Weighted Anderson clusters for the spin-½ Heisenberg kagome strip

Each cell n ∈ ℤ has spins aₙ, bₙ, cₙ, dₙ and fₙ of length ½ (ħ = 1), and

H = Σₙ [aₙ·cₙ + bₙ·cₙ + cₙ·dₙ + cₙ·fₙ + 0.75 (aₙ·dₙ + bₙ·fₙ) + 0.5 (dₙ·aₙ₊₁ + fₙ·bₙ₊₁)].

Bound the ground-state energy per cell, e, by sharing each coupling among its copies in a finite cluster, equally and then optimally.

Gaps come from the printed, rounded bounds.

If the translates of K add up to H, then e is at least K's lowest level. All bounds are verified and rounded outwards. On the consecutive sites a₁, b₁, c₁, d₁, f₁, a₂, b₂ (written a₁…b₂), equal shares give

K = a₁·c₁ + b₁·c₁ + c₁·d₁ + c₁·f₁ + (3/4) (a₁·d₁ + b₁·f₁) + (1/2) (d₁·a₂ + f₁·b₂).

The sectors of K begin at −1.9203 for total spin ½ (14 multiplets), −1.536 for 3/2 (14), −0.908 for 5/2 (6) and 1.625 for 7/2 (1). So e ≥ −1.921.

On a₁…c₂, equal shares give

K = (1/2) (a₁·c₁ + a₂·c₂ + b₁·c₁ + b₂·c₂ + d₁·a₂ + f₁·b₂) + c₁·d₁ + c₁·f₁ + (3/4) (a₁·d₁ + b₁·f₁).

The sectors of K begin at −2.033 for total spin 0 (14 multiplets), −2.097 for 1 (28), −1.462 for 2 (20), −0.437 for 3 (7) and 1.625 for 4 (1). So e ≥ −2.097.

The lowest multiplet has ⟨a₁·c₁⟩ = 0.18 and ⟨a₂·c₂⟩ = −0.48; ⟨b₁·c₁⟩ = 0.18 and ⟨b₂·c₂⟩ = −0.48. To first order, moving part of a positive coupling to a copy with a higher mean raises the level. Optimizing and rounding gives

K = 0.8 a₁·c₁ + 0.2 a₂·c₂ + 0.8 b₁·c₁ + 0.2 b₂·c₂ + c₁·d₁ + c₁·f₁ + 0.75 a₁·d₁ + 0.75 b₁·f₁ + 0.5 d₁·a₂ + 0.5 f₁·b₂.

The sectors of K begin at −1.83701 for total spin 0, −1.789 for 1, −1.463 for 2, −0.688 for 3 and 1.625 for 4. So e ≥ −1.838. This cluster's −1.830 in the table below uses the shares before rounding.

Matrix-product states of bond dimension χ give e ≤ −1.416 (χ = 2), −1.639 (χ = 4), −1.697 (χ = 8), −1.710 (χ = 16), −1.713 (χ = 32) and −1.714 (χ = 48). For 12 of the 32 clusters tried, picked by their results, the table has the lower bound with equal shares, that level's total spin, and the bound with optimized shares. A gap is the distance to −1.714 as a fraction of |e| ≈ 1.714.

cluster | spins | states | equal shares | total spin | gap | optimized | gap | time
a₁…b₂ | 7 | 128 | −1.921 | ½ | 12% | −1.921 | 12% | 0.02 s
a₁…c₂ | 8 | 256 | −2.097 | 1 | 22% | −1.830 | 6.8% | 0.04 s
b₁…d₂ | 8 | 256 | −2.157 | 0 | 26% | −1.923 | 12% | 0.04 s
c₁…f₂ | 8 | 256 | −2.097 | 1 | 22% | −1.830 | 6.8% | 0.04 s
d₁…a₃ | 8 | 256 | −1.893 | 0 | 10% | −1.893 | 10% | 0.02 s
f₁…b₃ | 8 | 256 | −1.893 | 0 | 10% | −1.893 | 10% | 0.02 s
d₁…b₃ | 9 | 512 | −1.790 | ½ | 4.4% | −1.790 | 4.4% | 0.02 s
c₁…b₃ | 10 | 1024 | −2.244 | 0 | 31% | −1.790 | 4.4% | 0.1 s
a₁…a₃ | 11 | 2048 | −1.865 | ½ | 8.8% | −1.769 | 3.2% | 0.2 s
a₁…b₃ | 12 | 4096 | −1.813 | 0 | 5.8% | −1.747 | 1.9% | 0.3 s
a₁…c₃ | 13 | 8192 | −1.903 | ½ | 11% | −1.747 | 1.9% | 0.6 s
c₁…a₄ | 14 | 16384 | −1.951 | 0 | 14% | −1.746 | 1.9% | 2 s

So −1.746 ≤ e ≤ −1.714. The lower bound comes from the row c₁…a₄, whose shares are listed below. The cluster b₁…d₂, which cuts a₁·c₁, a₁·d₁, f₀·b₁ on the left and c₂·f₂, b₂·f₂, d₂·a₃ on the right, leaves an optimized gap of 0.209, which is 1.8 times the 0.116 of a₁…c₂, which cuts d₀·a₁, f₀·b₁ on the left and c₂·d₂, c₂·f₂, a₂·d₂, b₂·f₂ on the right. On a₁…a₃ optimizing gains 0.096. With the rest kept equal, reweighting aₙ·cₙ, bₙ·cₙ, cₙ·dₙ and cₙ·fₙ alone recovers 90% of the unrounded gain; aₙ·dₙ and bₙ·fₙ alone, 3%; dₙ·aₙ₊₁ alone, 7%.

On c₁…a₄, the rounded shares below, listed from left to right, prove e ≥ −1.746. At the optimum, some state of the lowest level gives all copies of a term one mean. The means are uncertified.

term | copies' means at equal shares | new shares | common mean at the optimum | trial state
aₙ·cₙ | −0.40, −0.55 | 0.56, 0.44 | −0.275 | −0.287
bₙ·cₙ | −0.47, −0.14 | 0.55, 0.45 | −0.282 | −0.287
cₙ·dₙ | −0.54, 0.09, 0.03 | 0.02, 0.64, 0.34 | −0.280 | −0.287
cₙ·fₙ | −0.44, −0.10, −0.28 | 0, 0.68, 0.32 | −0.300 | −0.287
aₙ·dₙ | −0.38, −0.15 | 0.45, 0.3 | −0.060 | −0.027
bₙ·fₙ | −0.07, −0.23 | 0.43, 0.32 | −0.034 | −0.027
dₙ·aₙ₊₁ | −0.26, −0.25, −0.70 | 0.13, 0.34, 0.03 | −0.534 | −0.527
fₙ·bₙ₊₁ | −0.40, −0.57 | 0.11, 0.39 | −0.538 | −0.527

Periodic rings have the uncertified energies per cell −1.7896 for 2 cells (below [−1.746, −1.714]) and −1.6919 for 3 (above).

With coupling J on dₙ·aₙ₊₁ and fₙ·bₙ₊₁, the cluster a₁…c₂ has these rounded best shares. The upper bounds use χ ≤ 16.

J | equal-share bound | shares of aₙ·cₙ | bₙ·cₙ | e ≥ | e ≤
0.25 | −1.990 | 1, 0 | 1, 0 | −1.601 | −1.475
0.75 | −2.259 | 0.7, 0.3 | 0.7, 0.3 | −2.107 | −1.985
1 | −2.475 | 0.62, 0.38 | 0.62, 0.38 | −2.391 | −2.277
1.5 | −3.004 | 0.515, 0.485 | 0.515, 0.485 | −3.002 | −2.894